Bounds from closed walks for the Hubbard model on the hyperhoneycomb lattice at n = 1

Spin-½ electrons move on an infinite three-dimensional lattice with sites A, B, C and D in each cell. Each cell's bonds, with the far end's cell offset in brackets, are of two types:
  α (zigzag chains): A–B, C–D, B–A(1,0,0), D–C(0,1,0)
  β (between chains): B–C, D–A(0,0,1)
Each site has three bonds.

  H = −Σ_bonds t T_ij + Σ_sites U d_i,

with T_ij = Σ_σ (c†_iσ c_jσ + h.c.), n_i = n_i↑ + n_i↓ and d_i = n_i↑ n_i↓. Here t = 1 and U = 6. There is n = 1 electron per site, and e is the ground-state energy per site. What do closed walks prove about e and ⟨d⟩?

Bounds are rounded outwards (lower ones down, upper ones up). Gaps come from the printed bounds.

The Langer–Mattis bound. The lattice is bipartite, with A and C on one side and B and D on the other, so averaging over particle–hole conjugation makes every ⟨n_iσ⟩ = ½. Then b_iσ = (2n_i,−σ − 1)c_iσ has {b, b†} = 1 and ⟨{c, b†}⟩ = 0, so c and b obey Pauli's principle as two orbitals would. Since d = (c†b + b†c)/4 + n_σ/2, H is quadratic in them apart from U/4 per site, and a level ε of the hopping matrix gives the block [[ε, 0.75], [0.75, 0]] for each spin. Filling the negative levels gives
  e ≥ 1.5 − avg √(ε² + 2.25),
where avg is the mean over that matrix's spectrum. The Fermi sea in a staggered magnetic field ±Δ has ⟨d_i⟩ = ¼ − m_i², m_i being its staggered shift of ⟨n_i↑⟩. With |U|m² ≥ 2Δm − Δ²/|U|,
  e ≤ 1.5 + Δ²/6 − avg √(ε² + Δ²).

At wave vector k the levels solve ε⁴ − (6 + 2 cos k₁ + 2 cos k₂)ε² + 5 + 4 cos k₁ + 4 cos k₂ − 2 cos k₃ + 2 cos(k₁ + k₂) − 2 cos(k₁ − k₃) + 2 cos(k₁ − k₂) − 2 cos(k₂ − k₃) − 2 cos(k₁ + k₂ − k₃) = 0. Let w count the walks of j steps to each site. Then Σw², averaged over the start, is M_2j = avg ε^2j.
  From A (and likewise B, C and D), by j:
    1: 1 on B(−1,0,0), D(0,0,−1), B. Σw² = 3.
    2: 3 on A; 1 on A(−1,0,0), C(−1,0,0), C(0,0,−1), C, C(0,1,−1), A(1,0,0). Σw² = 15.
    3: 5 on B(−1,0,0), D(0,0,−1), B; 1 on B(−2,0,0), D(−1,−1,0), D(−1,0,−1), D(−1,0,0), D(0,−1,−1), D(0,−1,0), B(0,0,−1), D, B(0,1,−1), D(0,1,−1), D(1,0,−1), B(1,0,0). Σw² = 87.
    4: 15 on A; 7 on 6 sites; 1 on 24 sites. Σw² = 543.
    5: 29 on 3 sites; 9 on 12 sites; 2 on 10 sites; 1 on 28 sites. Σw² = 3563.
    6: 87 on A; 47 on 6 sites; 13 on A(0,−1,0), A(0,1,0); 12 on 16 sites; 11 on 6 sites; 3 on 4 sites; 2 on 12 sites; 1 on 40 sites. Σw² = 24315.
So M_2 = 3, M_4 = 15, M_6 = 87, M_8 = 543, M_10 = 3563 and M_12 = 24315.

In x = ε², the square root has negative even derivatives and positive odd ones. So Gauss's quadrature overestimates its mean, and Radau's, with an extra node at x = 0, underestimates it.
  One Gauss node, at M_2: e ≥ 1.5 − √(3 + 2.25) ≥ −0.7913.
  One Radau node, at M_4/M_2 = 5 with weight M_2²/M_4 = 0.6, and Δ = 2.6: 1.5 + 169/150 − (0.4) × 2.6 − (0.6)√(5 + 6.76) gives e ≤ −0.4709.
More nodes are zeros of the orthogonal polynomials P_(j+1) = εP_j − a_j P_(j−1), with a_j = 3, 2, 2, 2, 17/6, 197/102. Each sum is of weight × square root, and its bound is certified from unrounded values.
  Gauss, to M_6: x² − 7x + 6 = 0 at 1.00000 and 6.00000; 0.60000 × 1.80278 + 0.40000 × 2.87228 ≈ 2.23058, so e ≥ −0.7306.
  Radau, to M_8, Δ = 2.5: x² − 9x + 16 = 0 at 2.43845 and 6.56155; 0.25000 × 2.50000 + 0.46595 × 2.94762 + 0.28405 × 3.57932 ≈ 3.01515, so e ≤ −0.4734.
  Gauss, to M_10: 6x³ − 71x² + 215x − 102 = 0 at 0.58010, 4.09251 and 7.16072; 0.45625 × 1.68229 + 0.37753 × 2.51843 + 0.16622 × 3.06769 ≈ 2.22824, so e ≥ −0.7283.
  Radau, to M_12, Δ = 2.5: 51x³ − 702x² + 2714x − 2443 = 0 at 1.29057, 4.90138 and 7.57276; 0.16128 × 2.50000 + 0.38390 × 2.74601 + 0.35176 × 3.33937 + 0.10306 × 3.71790 ≈ 3.01522, so e ≤ −0.4735.
Walks of 16, 24 or 32 steps give −0.7281 ≤ e ≤ −0.4735, in <0.1 s. By Radau's rule the lower formula is at most −0.7280.

Anderson's bound instead spreads one cell of H − μN over equivalent terms of an operator h on the sites B001 C100 D100 A101 B101 C110, numbered from 1, and takes its lowest level over all particle numbers. Sites are named by position, so B100 is site B of cell (1,0,0). The best weights, at μ = 3.11, round to
  h = −4(T_14 + T_23 + T_36 + T_45)/4 − 2 T_34 + 2.03(d_1 + d_2 + d_5 + d_6)/4 + 21.97(d_3 + d_4)/2 − 1.31(n_1 + n_2 + n_5 + n_6)/4 − 11.13(n_3 + n_4)/2.
With 0, 1, 2, … electrons the lowest levels are about 0.00, −7.83, −13.17, −14.05, −14.87, −15.10, −15.335, −15.25, −15.17, −14.50, −13.76, −8.57, −0.88. The proved minimum gives e ≥ [−15.3347 + 3.11 × 4]/4 ≥ −0.7237.
Below, U varies, and the best bounds' gap is relative to |upper bound|.
U | Langer–Mattis | cluster | upper bound | gap
1.5 | −1.2302 | −1.3908 | −1.1623 | 5.8%
3 | −1.0116 | −1.1150 | −0.8241 | 23%
6 | −0.7281 | −0.7237 | −0.4735 | 53%
12 | −0.4465 | −0.3705 | −0.2464 | 50%
24 | −0.2420 | −0.1780 | −0.1245 | 43%
The cluster is better at U = 6, 12 and 24. At large U the two formulas tend to −6/|U| and −3/|U|.

Thus, at U = 6, −0.7237 ≤ e ≤ −0.4735. The lower bound comes from the cluster, as worked above. Since e is concave in U with slope ⟨d⟩, the chord to U = 12 gives ⟨d⟩ ≥ (−0.3705 + 0.4735)/6 ≥ 0.017, and that to U = 1.5 gives ⟨d⟩ ≤ (−0.4735 + 1.2302)/4.5 ≤ 0.169. Uncertified, the lower formula's slope is 0.072, and a mean-field state with about the energy of the upper bound has 0.071.